Rabi model with a Stark term: fourth level of a sector

A doublet (σz = ±1, σ₊ = σ₋† = |↑⟩⟨↓|) couples to an untruncated oscillator a. In units of a's quantum,
H = a†a + 0.1σz + 0.25σz a†a + (a + a†)(σ₊ + σ₋).
Enclose the fourth-lowest eigenvalue E among the states that H connects to |0,↓⟩ (no quanta).

Bounds are rounded outwards (lower ones down, upper ones up). Gaps come from the printed numbers.

aσ₊ annihilates |0,↓⟩, and a†σ₊ and a†σ₋ alternately generate |0,↓⟩, |1,↑⟩, |2,↓⟩, |3,↑⟩, |4,↓⟩, …. In this chain d(n) = ⟨n|H|n⟩ and β(n) = ⟨n−1|H|n⟩², counting sites from 0.
|2j,↓⟩: d(2j) = 2j − 0.1 − 0.25(2j) = 1.5j − 0.1, β(2j) = 2j.
|2j+1,↑⟩: d(2j+1) = (2j+1) + 0.1 + 0.25(2j+1) = 2.5j + 1.35, β(2j+1) = 2j+1.
Thus d = −0.1, 1.35, 1.4, 3.85, 2.9, 6.35, 4.4, 8.85, … and β = 0, 1, 2, 3, 4, 5, 6, 7, ….

For any weight q > 0, a link can lower the energy by at most qψ(n)² + (β/q)ψ(n−1)², by a completed square. So H ≥ diag R, with R(n) = d(n) − q(n) − β(n+1)/q(n+1) and q(0) = 0. For the tail, q(2j) = 0.32(2j) and q(2j+1) = 0.625(2j+1) give
R(2j) = 1.5j − 0.1 − 0.32(2j) − 1.6 = 0.86j − 1.7,
R(2j+1) = 2.5j + 1.35 − 0.625(2j+1) − 3.125 = 1.25j − 2.4.
Beyond site 13, R(n) ≥ R(14) = 4.32 ≥ x = 1.925, so there the pivots of H − x, eliminated inwards by p(n) = d(n) − x − β(n+1)/p(n+1), are at least q(n). From q(14) = 4.48, rounding down:
p(13): 14.425 − 14/4.48 → 11.3
p(12): 6.975 − 13/11.3 → 5.824
p(11): 11.925 − 12/5.824 → 9.864
p(10): 5.475 − 11/9.864 → 4.359
p(9): 9.425 − 10/4.359 → 7.13
p(8): 3.975 − 9/7.13 → 2.712
p(7): 6.925 − 8/2.712 → 3.975
p(6): 2.475 − 7/3.975 → 0.713
p(5): 4.425 − 6/0.713 → −3.991
p(4): 0.975 + 5/3.991 → 2.227
p(3): 1.925 − 4/2.227 → 0.128
p(2): −0.525 − 3/0.128 → −23.963
p(1): −0.575 + 2/23.963 → −0.492
p(0): −2.025 + 1/0.492 → 0.007
With three negative pivots, Sylvester's law of inertia allows at most three levels below x, so E ≥ 1.925.

Cutting the chain after site 13 can only raise each level (Ritz). At x = 1.927, rounding up:
p(13): 14.423 → 14.423
p(12): 6.973 − 13/14.423 → 6.072
p(11): 11.923 − 12/6.072 → 9.947
p(10): 5.473 − 11/9.947 → 4.368
p(9): 9.423 − 10/4.368 → 7.134
p(8): 3.973 − 9/7.134 → 2.712
p(7): 6.923 − 8/2.712 → 3.974
p(6): 2.473 − 7/3.974 → 0.712
p(5): 4.423 − 6/0.712 → −4.003
p(4): 0.973 + 5/4.003 → 2.223
p(3): 1.923 − 4/2.223 → 0.124
p(2): −0.527 − 3/0.124 → −24.72
p(1): −0.577 + 2/24.72 → −0.496
p(0): −2.027 + 1/0.496 → −0.01
Four are negative, so E < 1.927.

Likewise, with more digits and enough sites to converge, for levels 1 to 5:
level | uncoupled | lower | upper
1 | −0.1 | −1.0144 | −1.0143
2 | 1.35 | −0.1161 | −0.1160
3 | 1.4 | 0.7968 | 0.7969
4 | 2.9 | 1.9260 | 1.9261
5 | 3.85 | 2.7509 | 2.7510
Levels 4 and 5 stay at least 0.824 apart.

Levels 3 to 5 have the mean spacing D ≈ 0.977. Each row is a separate certificate, whose pivots keep more digits than the worked ones.
last site kept | lower (pivots) | upper (chain cut there) | gap/D | time
3 | 0.02 (tail) | 4.89 | 5.0 | 2 ms
5 | 0.88 (tail) | 2.72 | 1.9 | 3 ms
7 | 1.74 (tail) | 2.22 | 0.49 | 3 ms
10 | 1.918 | 1.937 | 0.019 | 4 ms
14 | 1.926024 | 1.926041 | 1.7e-5 | 3 ms
17 | 1.926031274 | 1.926031297 | 2.4e-8 | 3 ms
(tail): set by the least R further out.

The uncertified eigenvector's largest weights are 29% on |6,↓⟩, 15% on |1,↑⟩ and 14% on |8,↓⟩, with ⟨a†a⟩ ≈ 5.08 and ⟨σz⟩ ≈ −0.132.